Four electrons on a sphere around a monopole

Four electrons move on a continuous sphere of radius R = 2 bohr, pierced evenly by three flux quanta (all Landau levels, no Zeeman term). In units of R and ħ²/mR², and with kinetic momenta π, H = Σ½πᵢ² + ΣV over six pairs, with V = 2/r along the chord r. E is the lowest level with S = 1, L = 1.

Bounds are rounded outwards (lower ones down, upper ones up). Gaps come from the printed numbers.

Shells l = 3/2, 5/2, 7/2, 9/2, … have energies 0.75, 3.25, 6.75, 11.25, … This symmetry first occurs in the configuration (3/2)⁴, and has 1, 4, 8, 2, 6, 13, 2, … multiplets at kinetic energies 3, 5.5, 8, 9, 10.5, 11.5, 13, … So r ≤ 2 gives E ≥ 3 + 6 × 1 = 9.

In Legendre polynomials 1/r = ΣPₖ and r = 4/3 − (4/5)P₁ − (4/21)P₂ − (4/45)P₃ − … By exchange symmetry and angular momentum J, that state and the first of some other symmetries have these numbers of pairs.
pair | J | ⟨1/r⟩ = ⟨P₀⟩ + ⟨P₁⟩ + … | ⟨r⟩ | S = 1, L = 1 | S = 2, L = 0 | S = 1, L = 2 | S = 0, L = 0
(3/2)², antisymmetric | 0 | 1 − 3/5 + 1/5 − 1/35 = 4/7 | 16/9 | 1/2 | 1 | 1 | 5/2
(3/2)², antisymmetric | 2 | 1 − 3/25 − 3/25 − 1/175 = 132/175 | 2288/1575 | 7/2 | 5 | 3 | 1/2
(3/2)², symmetric | 1 | 1 − 11/25 + 1/25 + 3/175 = 108/175 | 176/105 | 13/10 | 0 | 3/5 | 9/10
(3/2)², symmetric | 3 | 1 + 9/25 + 1/25 + 1/1225 = 1716/1225 | 2288/2205 | 7/10 | 0 | 7/5 | 21/10
For S = 1, L = 1, first order is 3 + 2 × (0.2857 + 2.6400 + 0.8023 + 0.9806), so E ≤ 12.418. Bazley's V ≥ Π(ΠV⁻¹Π)⁻¹Π, with Π projecting on this configuration, puts 1/⟨r⟩ for ⟨1/r⟩, giving 3 + 2 × (0.2813 + 2.4093 + 0.7756 + 0.6746) ≈ 11.282, but the untouched levels start at 5.5, so only that much is proved.

Projecting V + c on all products under a kinetic cut leaves the others above cut − 6c. For example 1/(V + 1.5) ≈ 0.321 − 0.115P₁ − 0.0562P₂ − 0.0327P₃ − … Against Rayleigh–Ritz there, relative to the Coulomb shift 8.91:
cut | multiplets | c | lower | upper | gap | time
8 | 5 | 0 | 8.000 | 12.093 | 46% | 50 ms
10.5 | 15 | 0 | 10.500 | 11.976 | 17% | 0.13 s
13 | 34 | 0.1 | 11.808 | 11.937 | 1.4% | 0.24 s
16.5 | 69 | 0.7 | 11.846 | 11.920 | 0.83% | 0.68 s
21.5 | 144 | 1.5 | 11.863 | 11.914 | 0.57% | 8.5 s (with set-up for all rows)
At the last cut c = 0 would give 11.851. Altogether 11.863 ≤ E ≤ 11.914. In the trial state's main configurations, the projected (and trial) state has weight 0.930 (0.914) in (3/2)⁴, 0.049 (0.061) in (3/2)³(5/2), 0.016 (0.018) in (3/2)²(5/2)² and 0.003 (0.004) in (3/2)²(5/2)(7/2), and its pairs average P₁ ≈ −0.211 (−0.213), P₂ ≈ −0.072 (−0.077) and P₃ ≈ 0.002 (0.001).

The same method encloses those other symmetries' lowest levels.
symmetry | first in | first order | lowest level | against E
S = 2, L = 0 | (3/2)⁴ | 3 + 2 × (0.5714 + 3.7714) ≈ 11.686 | [11.548, 11.563] | 0.300 to 0.366 below
S = 1, L = 2 | (3/2)⁴ | 3 + 2 × (0.5714 + 2.2629 + 0.3703 + 1.9611) ≈ 13.331 | [12.32, 12.45] | 0.406 to 0.587 above
S = 0, L = 0 | (3/2)⁴ | 3 + 2 × (1.4286 + 0.3771 + 0.5554 + 2.9417) ≈ 13.606 | [12.42, 12.61] | 0.506 to 0.747 above